Raising a lower bound with many small moment matrices: 8 electrons in 6 orbitals of hydrazoic acid with its N1–N2–N3 angle at 105°

Hydrazoic acid (HN₃, SMILES N=[N+]=[N-], with its heavy atoms numbered from the left), with its N1–N2–N3 angle set to 105°. It lies in the xy plane. Bond lengths in Å: N1–N2 1.19; N2–N3 1.12. We keep 8 electrons in 6 atom-centred combinations of RHF/6-31G orbitals, and freeze the other 14. They are 1 = sp(N3), 2 = sp(N2), 3 = pz(N2), 4 = pz(N3), 5 = pz(N1), 6 = p(N3).

Let a_p and b_p remove an up and a down electron from orbital p, and E_pq = a_p†a_q + b_p†b_q. Then H = Σ h_pq E_pq + ½ Σ (pq|rs) (E_pq E_rs − δ_qr E_ps) is defined by these rounded integrals, with h_pq = h_qp and (pq|rs) = (qp|rs) = (rs|pq). Any others are set to zero. That can drop small repulsion integrals. With that and the rounding, this H is only a model of the active space. Energies are in millihartree.
h11 = −3847, h22 = −3655, h33 = −3658, h44 = −3725, h55 = −2661, h66 = −3742, h12 = 36, h16 = −28, h26 = 102, h34 = −176, h35 = −132, h45 = −36
(11|11) = 777, (11|22) = 304, (11|33) = 333, (11|44) = 674, (11|55) = 239, (11|66) = 675, (22|22) = 824, (22|33) = 689, (22|44) = 347, (22|55) = 328, (22|66) = 360, (33|33) = 784, (33|44) = 390, (33|55) = 376, (33|66) = 394, (44|44) = 740, (44|55) = 263, (44|66) = 666, (55|55) = 709, (55|66) = 282, (66|66) = 746
(12|12) = 2, (13|13) = 3, (14|14) = 109, (16|16) = 109, (23|23) = 79, (24|24) = 2, (26|26) = 3, (34|34) = 4, (35|35) = 5, (36|36) = 3, (46|46) = 38
(11|12) = −4, (11|16) = −2, (11|26) = 10, (11|34) = −11, (11|35) = −3, (11|45) = 6, (22|12) = −5, (22|16) = −9, (22|26) = 13, (22|34) = −9, (22|35) = −18, (22|45) = 3, (33|12) = −3, (33|16) = 3, (33|26) = 6, (33|34) = −6, (33|35) = −15, (33|45) = 5, (44|12) = −7, (44|16) = 2, (44|26) = 5, (44|34) = −3, (44|35) = −4, (44|45) = 7, (55|12) = 3, (55|16) = 23, (55|26) = 2, (55|34) = −2, (55|35) = −8, (55|45) = 10, (66|12) = −7, (66|16) = 8, (66|26) = 6, (66|34) = −4, (66|35) = −4, (66|45) = 8
(12|16) = 5, (13|14) = −8, (13|23) = −6, (14|23) = 9, (14|24) = −6, (14|36) = −2, (14|46) = 3, (16|26) = −5, (16|45) = 2, (23|24) = −5, (23|25) = −5, (23|36) = −6, (23|46) = −2

E₀ is the lowest energy of this finite-basis H for 8 electrons with total spin 0. ⟨H⟩ is linear in the moments γ_pq = ⟨E_pq⟩ and Γ(pq|rs) = ⟨E_pq E_rs⟩ − δ_qr γ_ps, the spin-free one- and two-electron reduced density matrices (RDMs). As H is real, we can take the state to be real, with γ_pq = γ_qp and Γ(pq|rs) = Γ(rs|pq) = Γ(qp|sr). Minimizing ⟨H⟩ over all values of the moments that meet a chosen set of necessary conditions is a semidefinite program, and gives a lower bound (the variational 2-RDM method, or bootstrap).

Our operators are the excitations E_pq, the triplet excitations M_pq = √6 b_p†a_q, the singlet pairs S_pq = b_q a_p + b_p a_q, the triplet pairs T_pq = √6 a_q a_p, the hole pairs S† and T†, and c_p = √2 a_p and c†. The square roots only clear fractions. Averaging a state over all directions of its spin leaves γ and Γ unchanged, so we always do so, for trial states too. Then γ and Γ determine the averages of our operators' products. Normal ordering gives
⟨M_pq†M_rs⟩ = 3δ_pr γ_qs − Γ(qp|rs) − 2Γ(qs|rp)
⟨S_pq†S_rs⟩ = Γ(pr|qs) + Γ(ps|qr)

The N-representability conditions that we impose are:
- Sum rules, two for the number of electrons and one for the total spin: Σ γ_pp = 8, Σ_r Γ(pq|rr) = 7γ_pq and Σ_r Γ(pr|rq) = −2γ_pq.
- Box bounds: 0 ≤ γ_pp ≤ 2, 0 ≤ Γ(pp|qq) ≤ 4, and any other γ is within ±1 and Γ within ±2.
- ⟨A†A⟩ ≥ 0 for each single operator A above.
- The square O†O has ⟨O†O⟩ ≥ 0 for every real combination O of the operators in a chosen basis, so that their moment matrix ⟨A†B⟩ is positive semidefinite. It has a block for each type of operator, and the constant 1 counts as type E. Complete blocks give the P (S, T), Q (S†, T†) and G (E, M) conditions.

This H is small enough to diagonalize, so we do that first. To make a trial state, we take the main kets of the exact lowest state, and optimize and round their amplitudes. This trial state, which we don't normalize, gives an upper bound. In its kets, pq creates the singlet pair a_p†b_q† + a_q†b_p†, and pp creates a_p†b_p†.
ψ = 50|11 22 35 44⟩ + 49|11 22 44 55⟩ + 35|11 22 34 55⟩ − 32|11 22 33 45⟩ + 24|11 26 33 45⟩ + 22|11 22 33 44⟩ − 22|11 26 34 55⟩ − 19|11 26 35 44⟩ − 16|11 26 44 55⟩ + 13|11 22 33 55⟩ − 13|11 26 33 55⟩ − 9|11 26 33 44⟩ − 7|11 33 45 66⟩ − 6|22 35 44 66⟩ − 6|22 44 55 66⟩ + 5|11 33 55 66⟩ + 5|11 34 55 66⟩ − 4|11 33 44 55⟩ + 4|11 35 44 66⟩ + 4|22 33 45 66⟩ − 4|22 34 55 66⟩ − 3|11 22 35 66⟩ − 3|11 22 55 66⟩ − 3|11 23 46 55⟩ + 3|11 44 55 66⟩ − 3|22 33 44 66⟩ − 2|11 22 33 66⟩ + 2|11 25 33 46⟩ + 2|11 33 44 66⟩ + |26 33 44 55⟩
Its energy is U ≈ −17116.167, and its correlation energy, counted from the determinant of its most occupied natural orbitals, is 81. The orbitals hold 1.98, 1.65, 1.13, 1.50, 1.37 and 0.37 electrons. By the gap we mean U minus the lower bound, and by a gain or loss a rise or fall of the lower bound. We also solve with complete blocks beforehand, and use that bound and E₀ to judge our progress and decide when to stop.

We start with these operators in the basis:
Complete blocks: S†, T†
The bound is then −17482.

Small matrices are cheaper than large ones, so instead of enlarging that basis we now choose small sets of operators of one type, and require each set's own moment matrix to be positive semidefinite. Sets may overlap. A step can start a new set, extend one, or merge two, and its cost is the number of new entries below the diagonal. At each step we look for moves that would rule out the current minimizer, and shortlist them by cheap estimates that use ψ. We try each candidate by solving again, and keep the one that gains most for its cost. Those that we show or work through are picked afterwards: the best of each sort of move, and a random sample of the others. Choices are made before rounding, and ties or very near ties are broken arbitrarily. Gains, losses and computed bounds follow from the rounded gaps, so a very small gain or loss shows as zero. Moments, matrix entries, weights and other diagnostics are each rounded from unrounded values, so they can disagree in the last digits, or show as zero when small. Numbers are computed in floating point unless they are called proved. Proved bounds are rounded outwards, and the windows between them come from the printed numbers, as do percentages. By the minimizer we mean the optimal moments, taken near their analytic centre if they aren't unique.

Steps 1 to 7, showing only what we keep:
step | gap | choice | cost | gain
1 | 366 | start {S33, S35} | 1 | 97
2 | 268.8 | add S55 to {S33, S35} | 2 | 46.0
3 | 222.8 | start {E22, E44} | 1 | 21.7
4 | 201.1 | add E66 to {E22, E44} | 2 | 20.8
5 | 180.3 | add E62 to {E22, E44, E66} | 3 | 31.3
6 | 149.0 | add E26 to {E22, E44, E62, E66} | 4 | 27.9
7 | 121.1 | add E33 to {E22, E26, E44, E62, E66} | 5 | 38.5

The dual solution is a certificate: it writes ⟨H⟩ as the bound plus nonnegative terms, such as weighted squares. A term's slack is its value in ψ, so the slacks add up to the gap and show where the bound, or ψ, falls short. In a tight certificate, an operator's square can therefore have a large weight only if the operator nearly annihilates ψ. A certificate's split into squares isn't unique, so squares that we quote in different places can come from different splits.

Step 8. The gap is 82.6. We try 20 candidates, and show 8.
Terms with most slack, taking at most one from each block: the square of S33† + 0.99 S55† + 0.91 S22† + 0.87 S11† + … with weight 19 has 18; the square of E66 − 0.79 E22 − 0.71 E26 + 0.71 E44 + … with weight 95 has 16; the square of T46† − 0.64 T24† + 0.55 T25† − 0.46 T56† + … with weight 31 has 13.
The off-diagonal moments that lower the minimizer's energy most, relative to ψ, are γ34 = 0.70 (0.62 in ψ; coefficient −352 in ⟨H⟩, counting every term with this moment), Γ(16|61) = −0.57 (−0.35 in ψ; coefficient 109 in ⟨H⟩), Γ(16|55) = −0.24 (0.00 in ψ; coefficient 46 in ⟨H⟩) and Γ(23|23) = −0.12 (−0.02 in ψ; coefficient 79 in ⟨H⟩).
The minimizer has Γ(22|66) = 0.85 (0.37 in ψ). For A = M26 and B = M61,
⟨A†A⟩ = 3γ66 − 2Γ(22|66) − Γ(26|62) = 0
⟨A†B⟩ = −3Γ(16|26) = −0.70, ⟨B†B⟩ = 3γ11 − 2Γ(11|66) − Γ(16|61) = 4.08
So O = A + 0.2B has ⟨O†O⟩ = −0.12, against 0.27 in ψ.
candidate | a violated O | ⟨O†O⟩ | in ψ | cost | gain
add E43 to {E22, E26, E33, E44, E62, E66} | E43 − 0.9 E44 + 0.7 E33 − 0.7 E66 | −0.24 | 0.22 | 6 | 16.6
add S22 to {S33, S35, S55} | S35 − 0.6 S33 − 0.6 S55 − 0.2 S22 | −0.086 | 0.25 | 3 | 2.7
start {E23, E24, E56} | E24 + E56 − 0.8 E23 | −0.69 | 0.42 | 3 | 1.1
start {E44, E54, E55} | E55 − 0.9 E44 + 0.6 E54 | −0.22 | 0.40 | 3 | 0.8
start {M24, M25, M36} | M36 + 0.7 M24 + 0.5 M25 | −0.76 | 0.74 | 3 | 0.5
start {M26, M61} | M26 + 0.2 M61 | −0.12 | 0.27 | 1 | 1.1
start {M43, M45} | M45 − 0.8 M43 | −0.68 | 0.31 | 1 | 2.3
start {M44, M54} | M54 − 0.5 M44 | −0.20 | 0.40 | 1 | 0.2
We add E43 to {E22, E26, E33, E44, E62, E66}.

Step 9. The gap is 66.0. We try 19 candidates, and show 6.
Slack in each block or other part of the certificate, leaving out any that rounds to zero: E 11, S 8, S† 28, T† 19.
The minimizer has Γ(22|66) = 0.79 (0.37 in ψ). For A = M26 and B = M61,
⟨A†A⟩ = 3γ66 − 2Γ(22|66) − Γ(26|62) = 0
⟨A†B⟩ = −3Γ(16|26) = −0.61, ⟨B†B⟩ = 3γ11 − 2Γ(11|66) − Γ(16|61) = 4.21
So O = A + 0.1B has ⟨O†O⟩ = −0.080, against 0.12 in ψ.
candidate | a violated O | ⟨O†O⟩ | in ψ | cost | gain
add E11 to {E22, E26, E33, E43, E44, E62, E66} | E11 − E33 − 0.6 E43 + 0.4 E66 − 0.3 E22 | −0.14 | 0.19 | 7 | 6.6
add E34 to {E22, E26, E33, E43, E44, E62, E66} | E44 − 0.8 E22 + 0.8 E34 − 0.5 E33 + 0.5 E66 + 0.3 E62 | −0.17 | 0.14 | 7 | 9.1
add S44 to {S33, S35, S55} | S35 − 0.6 S33 − 0.6 S55 + 0.3 S44 | −0.17 | 0.11 | 3 | 2.8
add S45 to {S33, S35, S55} | S35 − 0.8 S55 − 0.4 S33 − 0.4 S45 | −0.16 | 0.055 | 3 | 1.5
start {E24, E64} | E24 − 0.4 E64 | −0.032 | 0.039 | 1 | 0.6
start {M26, M61} | M26 + 0.1 M61 | −0.080 | 0.12 | 1 | 0.1
We add E34 to {E22, E26, E33, E43, E44, E62, E66}.

Step 10. The gap is 56.9. We try 18 candidates, and show 6.
Terms with most slack: the square of S11† + 0.63 S55† + 0.58 S22† − 0.5 S12† + … with weight 33 has 13; the square of S35 − 0.68 S55 − 0.57 S33 with weight 43 has 8.
Off the diagonal, the energy is lowered most by Γ(16|61) = −0.49 (−0.35 in ψ; coefficient 109 in ⟨H⟩), γ34 = 0.66 (0.62 in ψ; coefficient −352 in ⟨H⟩), Γ(16|55) = −0.32 (0.00 in ψ; coefficient 46 in ⟨H⟩) and Γ(46|46) = −0.26 (−0.05 in ψ; coefficient 38 in ⟨H⟩).
The minimizer has Γ(36|46) = 0.27 (−0.02 in ψ; coefficient 0 in ⟨H⟩), Γ(46|46) = −0.26 (−0.05 in ψ; coefficient 38 in ⟨H⟩), Γ(33|44) = 1.32, Γ(34|43) = −0.32, Γ(34|44) = 0.54, Γ(44|44) = 0.84 and Γ(66|66) = 0.02. For O = S66 − 0.7 S34 + 0.6 S44,
⟨O†O⟩ = 2Γ(66|66) + 0.49[Γ(33|44) + Γ(34|43)] + 0.72Γ(44|44) − 2.8Γ(36|46) + 2.4Γ(46|46) − 1.68Γ(34|44) = 0.04 + 0.49 + 0.60 − 0.76 − 0.62 − 0.91 = −1.16, against 0.44 in ψ.
candidate | a violated O | ⟨O†O⟩ | in ψ | cost | gain
add E35 to {E22, E26, E33, E34, E43, E44, E62, E66} | E33 − 0.7 E66 − 0.6 E34 − 0.6 E35 | −0.27 | 0.16 | 8 | 6.8
add S26 to {S33, S35, S55} | S35 − 0.6 S26 − 0.6 S33 − 0.6 S55 | −0.44 | 0.44 | 3 | 1.0
add S34 to {S33, S35, S55} | S33 − S35 − 0.7 S34 + 0.5 S55 | −0.44 | 0.16 | 3 | 3.2
add S44 to {S33, S35, S55} | S35 − 0.7 S55 − 0.6 S33 + 0.2 S44 | −0.060 | 0.11 | 3 | 1.3
start {M24, M36} | M36 + 0.8 M24 | −0.37 | 0.86 | 1 | 0.4
start {S34, S44, S66} | S66 − 0.7 S34 + 0.6 S44 | −1.2 | 0.44 | 3 | 1.3
We add S34 to {S33, S35, S55}.

Step 11. The gap is 53.7. We try 19 candidates, and show 7.
candidate | a violated O | ⟨O†O⟩ | in ψ | cost | gain
add S22 to {S33, S34, S35, S55} | S35 − 0.7 S55 − 0.5 S33 − 0.2 S22 | −0.059 | 0.26 | 4 | 2.6
add S26 to {S33, S34, S35, S55} | S26 + S33 − 0.8 S34 − 0.7 S35 | −1.1 | 1.0 | 4 | 1.8
add S45 to {S33, S34, S35, S55} | S55 − 0.9 S35 + 0.7 S45 | −0.33 | 0.085 | 4 | 2.1
start {E23, E32, E46} | E46 − 0.8 E23 − 0.5 E32 | −0.49 | 0.18 | 3 | 1.6
start {M22, M26} | M26 + 0.4 M22 | −0.19 | 0.027 | 1 | 0.9
start {S23, S24, S25} | S23 − 0.8 S24 − 0.8 S25 | −0.43 | 0.17 | 3 | 3.5
start {S23, S36} | S36 + 0.6 S23 | −0.10 | 0.057 | 1 | 0.4
We start {S23, S24, S25}.

Step 12. The gap is 50.2. We try 19 candidates, and show 8.
The minimizer has Γ(55|66) = 0.895 (0.51 in ψ), Γ(25|63) = 0.172 (0.00 in ψ; coefficient 0 in ⟨H⟩), γ33 = 1.17, γ66 = 0.576, Γ(22|33) = 1.80, Γ(23|32) = −0.95, Γ(23|65) = 0.17 and Γ(56|65) = −0.17. For O = M56 + 0.5 M23,
⟨O†O⟩ = [3γ66 − 2Γ(55|66) − Γ(56|65)] + 0.25[3γ33 − 2Γ(22|33) − Γ(23|32)] − [Γ(23|65) + 2Γ(25|63)] = 0.108 + 0.215 − 0.514 = −0.191, against 0.53 in ψ.
candidate | a violated O | ⟨O†O⟩ | in ψ | cost | gain
add E55 to {E22, E26, E33, E34, E43, E44, E62, E66} | E26 − E66 + 0.5 E33 + 0.5 E55 | −0.068 | 0.083 | 8 | 2.5
add S22 to {S33, S34, S35, S55} | S35 − 0.7 S33 − 0.6 S55 + 0.3 S34 − 0.2 S22 | −0.069 | 0.18 | 4 | 1.8
add S44 to {S33, S34, S35, S55} | S35 − 0.7 S55 − 0.5 S33 + 0.3 S44 | −0.13 | 0.12 | 4 | 0.8
add S45 to {S33, S34, S35, S55} | S55 − 0.9 S35 + 0.8 S45 | −0.49 | 0.11 | 4 | 2.9
start {E23, E46, E64} | E23 − 0.9 E46 − 0.5 E64 | −0.29 | 0.33 | 3 | 0.2
start {M23, M56} | M56 + 0.5 M23 | −0.19 | 0.53 | 1 | 0.1
start {M33, M34, M35} | M34 + M35 − 0.9 M33 | −0.28 | 0.19 | 3 | 0.5
start {S34, S44, S66} | S66 − 0.6 S34 + 0.5 S44 | −0.90 | 0.33 | 3 | 1.2
We add S45 to {S33, S34, S35, S55}.

Step 13. The gap is 47.3. We try 18 candidates, and show 6.
Slack by part: single operators 0.1, E 5.9, S 7.5, S† 22.7, T† 11.1.
candidate | a violated O | ⟨O†O⟩ | in ψ | cost | gain
add E35 to {E22, E26, E33, E34, E43, E44, E62, E66} | E26 + 0.9 E33 − 0.9 E66 − 0.4 E35 + 0.3 E43 + 0.14 E22 | −0.019 | 0.073 | 8 | 2.5
add E55 to {E22, E26, E33, E34, E43, E44, E62, E66} | E44 − 0.7 E33 − 0.7 E55 + 0.6 E34 + 0.6 E66 − 0.5 E43 | −0.13 | 0.13 | 8 | 3.0
add S26 to {S33, S34, S35, S45, S55} | S33 + 0.8 S26 − 0.8 S34 − 0.6 S35 | −0.60 | 0.73 | 5 | 1.2
add S66 to {S33, S34, S35, S45, S55} | S66 + 0.9 S33 − 0.9 S34 − 0.5 S35 | −0.71 | 0.39 | 5 | 1.0
start {M35, M53, M54} | M54 − 0.9 M53 − 0.3 M35 | −0.38 | 0.21 | 3 | 1.6
start {M53, M54} | M54 − 0.9 M53 | −0.18 | 0.52 | 1 | 0.3
We start {M35, M53, M54}.

Step 14. The gap is 45.7. We try 18 candidates, and show 8.
candidate | a violated O | ⟨O†O⟩ | in ψ | cost | gain
add E16 to {E22, E26, E33, E34, E43, E44, E62, E66} | E16 + 0.7 E43 − 0.3 E44 | −0.067 | 0.13 | 8 | 0.4
add E35 to {E22, E26, E33, E34, E43, E44, E62, E66} | E33 − 0.7 E66 − 0.6 E35 − 0.5 E34 | −0.066 | 0.17 | 8 | 5.4
add E54 to {E22, E26, E33, E34, E43, E44, E62, E66} | E54 + 0.9 E34 − 0.8 E33 − 0.7 E26 + 0.7 E66 | −0.13 | 0.16 | 8 | 1.4
add E61 to {E22, E26, E33, E34, E43, E44, E62, E66} | E66 − 0.9 E26 − 0.9 E33 − 0.3 E43 + 0.3 E61 | −0.041 | 0.31 | 8 | 1.0
add M26 to {M35, M53, M54} | M53 − M54 + 0.7 M26 + 0.4 M35 | −0.17 | 0.22 | 3 | 0.5
start {M13, M65} | M13 + 0.1 M65 | −0.021 | 0.063 | 1 | 0.1
start {M24, M36} | M24 + M36 | −0.20 | 1.1 | 1 | 0.1
start {S34, S44, S66} | S66 − 0.7 S34 + 0.6 S44 | −0.82 | 0.44 | 3 | 0.8
We add E35 to {E22, E26, E33, E34, E43, E44, E62, E66}.

Step 15. The gap is 40.3. We try 18 candidates, and show 6.
Terms with most slack: the square of S11† + 0.65 S22† − 0.53 S12† + 0.48 S44† + … with weight 39 has 12; the square of E66 − 0.87 E33 + 0.85 E44 − 0.71 E26 + … with weight 88 has 6.
candidate | a violated O | ⟨O†O⟩ | in ψ | cost | gain
add E45 to {E22, E26, E33, E34, E35, E43, E44, E62, E66} | E35 + 0.9 E45 − 0.7 E26 + 0.7 E66 − 0.6 E33 − 0.3 E22 | −0.14 | 0.11 | 9 | 6.4
add S22 to {S33, S34, S35, S45, S55} | S35 − 0.8 S55 − 0.4 S45 − 0.3 S33 − 0.2 S22 | −0.056 | 0.11 | 5 | 1.8
add S26 to {S33, S34, S35, S45, S55} | S33 + 0.9 S26 − 0.8 S34 − 0.7 S35 | −0.81 | 0.86 | 5 | 0.9
add S66 to {S33, S34, S35, S45, S55} | S66 − 0.7 S34 + 0.5 S33 | −0.54 | 0.43 | 5 | 0.3
start {M13, M65} | M13 + 0.1 M65 | −0.012 | 0.063 | 1 | 0.0
start {S34, S44, S66} | S66 − 0.7 S34 + 0.6 S44 | −1.0 | 0.44 | 3 | 0.9
We add E45 to {E22, E26, E33, E34, E35, E43, E44, E62, E66}.

Step 16. The gap is 33.9. We try 18 candidates, and show 5.
Off the diagonal, the energy is lowered most by Γ(16|61) = −0.45 (−0.35 in ψ; coefficient 109 in ⟨H⟩), Γ(46|46) = −0.32 (−0.05 in ψ; coefficient 38 in ⟨H⟩) and Γ(16|55) = −0.19 (0.00 in ψ; coefficient 46 in ⟨H⟩).
The minimizer has Γ(23|64) = 0.27 (−0.02 in ψ; coefficient −4 in ⟨H⟩), Γ(24|63) = 0.27 (−0.03 in ψ; coefficient 0 in ⟨H⟩), Γ(33|66) = 0.69 (0.49 in ψ), γ44 = 1.42, γ66 = 0.52, Γ(22|44) = 2.44, Γ(24|42) = −1.18 and Γ(36|63) = −0.29. For O = M36 + 0.9 M24,
⟨O†O⟩ = [3γ66 − 2Γ(33|66) − Γ(36|63)] + 0.81[3γ44 − 2Γ(22|44) − Γ(24|42)] − 1.8[2Γ(23|64) + Γ(24|63)] = 0.47 + 0.45 − 1.46 = −0.54, against 1.0 in ψ.
candidate | a violated O | ⟨O†O⟩ | in ψ | cost | gain
add S22 to {S33, S34, S35, S45, S55} | S33 − S35 − 0.6 S34 + 0.4 S55 + 0.2 S22 | −0.13 | 0.18 | 5 | 2.6
start {M13, M65} | M13 + 0.1 M65 | −0.020 | 0.063 | 1 | 0.0
start {M23, M25, M36} | M36 − 0.7 M23 + 0.7 M25 | −0.79 | 0.81 | 3 | 0.3
start {M24, M36} | M36 + 0.9 M24 | −0.54 | 1.0 | 1 | 0.8
start {M46, M63, M64} | M46 + 0.7 M63 − 0.5 M64 | −0.94 | 1.6 | 3 | 0.7
We start {M24, M36}.

Steps 17 to 28, showing only what we keep:
step | gap | choice | cost | gain
17 | 33.1 | add M32 to {M24, M36} | 2 | 0.7
18 | 32.4 | add S22 to {S33, S34, S35, S45, S55} | 5 | 1.2
19 | 31.2 | add E11 to {E22, E26, E33, E34, E35, E43, E44, E45, E62, E66} | 10 | 2.5
20 | 28.72 | start {E23, E24, E25} | 3 | 1.19
21 | 27.53 | add E46 to {E23, E24, E25} | 3 | 1.09
22 | 26.44 | add the constant to {E11, E22, E26, E33, E34, E35, E43, E44, E45, E62, E66} | 11 | 2.04
23 | 24.40 | add M43 to {M35, M53, M54} | 3 | 1.00
24 | 23.40 | add E16 to {1, E11, E22, E26, E33, E34, E35, E43, E44, E45, E62, E66} | 12 | 2.68
25 | 20.72 | start {M11, M12} | 1 | 0.34
26 | 20.38 | start {S34, S44, S66} | 3 | 0.72
27 | 19.66 | add E61 to {1, E11, E16, E22, E26, E33, E34, E35, E43, E44, E45, E62, E66} | 13 | 1.55
28 | 18.11 | add M45 to {M35, M43, M53, M54} | 4 | 0.39

We stop here to keep the program small. We end with 8 sets and 132 entries, for which the bound is −17133.89 and the gap is 17.72:
set | loss if removed
E23, E24, E25, E46 | 0.72
1, E11, E16, E22, E26, E33, E34, E35, E43, E44, E45, E61, E62, E66 | 187.8
M24, M32, M36 | 0.00
M11, M12 | 0.42
M35, M43, M45, M53, M54 | 5.76
S23, S24, S25 | 0.00
S22, S33, S34, S35, S45, S55 | 31.3
S34, S44, S66 | 0.91
Merging all the sets of each type would take 253 entries and leave a gap of 16.71.

Completing every block, which gives all of P, Q and G, would leave a gap of 8.22. Adding the T1 and T2 conditions as well, ⟨O†O + OO†⟩ ≥ 0 for every cubic O, would leave 1.617.

The sum-of-squares certificate for the conditions that we chose, rounded to rational numbers and verified in exact arithmetic, proves E₀ ≥ −17133.89. These are some of its main squares:
weight | operator | slack
113 | E66 + 0.85 E44 + 0.76 E11 − 2.11 + … | 2.3
56 | S33† + 0.79 S35† + 0.19 S34† + 0.16 S44† + … | 0.2
52 | T23† + 0.48 T36† + 0.42 T25† + 0.34 T46† + … | 0.3
48 | S35 − 0.83 S55 − 0.47 S45 − 0.32 S33 + … | 1.5
33 | T25† − 0.71 T36† − 0.57 T46† + 0.55 T24† + … | 0.5
25 | M53 − 0.73 M54 + 0.43 M35 − 0.25 M43 + … | 1.3
The operator S33† + 1.2 S35† puts an electron into the bonding combination of pz(N2) and pz(N1), φ3 + 1.2φ5 (where φ_p is orbital p), which already holds 1.96 electrons. So its square averages to only 0.045 in ψ, against 0.62 for S33† alone.
The operator T23† + 0.4 T36† puts an electron into the bonding combination of sp(N2) and p(N3), φ2 − 0.4φ6, which already holds 1.96 electrons. So its square averages to only 0.034 in ψ, against 0.36 for T23† alone.
The operator T36† + 1.3 T46† puts an electron into the bonding combination of pz(N2) and pz(N3), φ3 + 1.3φ4, which already holds 1.96 electrons. So its square averages to only 0.22 in ψ, against 2.2 for T36† alone.

With the trial state, we have proved −17133.89 ≤ E₀ ≤ −17116.16, a window of 17.73, or 22% of ψ's correlation energy. Our earlier diagonalization gave E₀ ≈ −17117.50, so the lower bound is off by 16.39 and the upper by 1.34.